Temple and Schur bounds for Cu₄ as a butterfly

All 4 sites are Cu²⁺ (s = 1/2). H = Σ J Sᵢ·Sⱼ over 5 bonds (model values, cm⁻¹):
J = 120 on 2–4
J = 100 on 1–3, 1–4, 2–3
J = 60 on 1–2
Bound E(S), the lowest energy of total spin S, and find the ground state's spin.

Bounds are rounded outwards (lower ones down, upper ones up), and the terms of Schur's sum are rounded up. Errors and differences come from the printed numbers.

With S(…) summing spins, H is H₀ = 60 S₁·S₂ + 100 S(1,2)·S(3,4) plus V = 20 S₂·S₄. If S(1,2) and S(3,4) have spins a and b, H₀ has Kambe's levels ε = −20 a(a+1) − 50 b(b+1) + 50 S(S+1) − 45. Also 20 S₂·S₄ ≥ −20×(1/2)×(1/2 + 1) = −15.

By Weyl, a sector's nth level is at least its nth ε − 15; ρ is this bound for n = 2. Its first Kambe state has ⟨H⟩ = η ≥ E, where each bond of V adds J × projection factors × the dot product of the groups it joins. V's squared elements w to other states follow from 6j symbols, and only nonzero ones are listed. Temple gives E ≥ η − Σw/(ρ − η) if η < ρ. The Schur complement gives E ≥ L if L < ρ and Σ w/(ε − 15 − L) ≤ η − L.

S = 1, 3 multiplets: (a, b) = (1, 1) at ε = −85, (0, 1) at −45, (1, 0) at 15.
  η = −85 + 20×(1/2)×(1/2)×(−1) = −90, and ρ = −60.
  To (0, 1) at −45: w = 20²×1/8 = 50
  To (1, 0) at 15: w = 20²×1/8 = 50
  Temple: E ≥ −90 − 100/30 ≥ −93.34.
  Schur: L = −92.11 works, as 50/32.11 + 50/92.11 ≤ 1.558 + 0.543 = 2.101 ≤ 2.11.

S = 0, 2 multiplets: (a, b) = (1, 1) at ε = −185, (0, 0) at −45.
  η = −185 + 20×(1/2)×(1/2)×(−2) = −195, and ρ = −60.
  To (0, 0) at −45: w = 20²×3/16 = 75
  Temple: E ≥ −195 − 75/135 ≥ −195.56.
  Schur: L = −195.56 works, as 75/135.56 ≤ 0.554 ≤ 0.56.

Diagonalization certifies −91.650 ≤ E(1) ≤ −91.649. Errors from that upper end, relative to η − E ≈ −90 + 91.649 = 1.649, with Schur and Ritz keeping the lowest Kambe states exactly:
  Weyl: ≥ −100 (506%)
  Temple: ≥ −93.34 (103%)
  1 state: ≥ −92.11 (28%), ≤ −90 (100%)
  2 states: ≥ −91.742 (5.6%), ≤ −91.08 (35%)
Second-order perturbation theory, −90 − 50/40 − 50/100 ≈ −91.75, is too low by 6.1% of η − E.

For other spins Weyl gives E(2) ≥ 100 from (1, 1). So S = 0 is lowest, by between −91.65 + 195 = 103.35 and −91.649 + 195.56 = 103.911 cm⁻¹.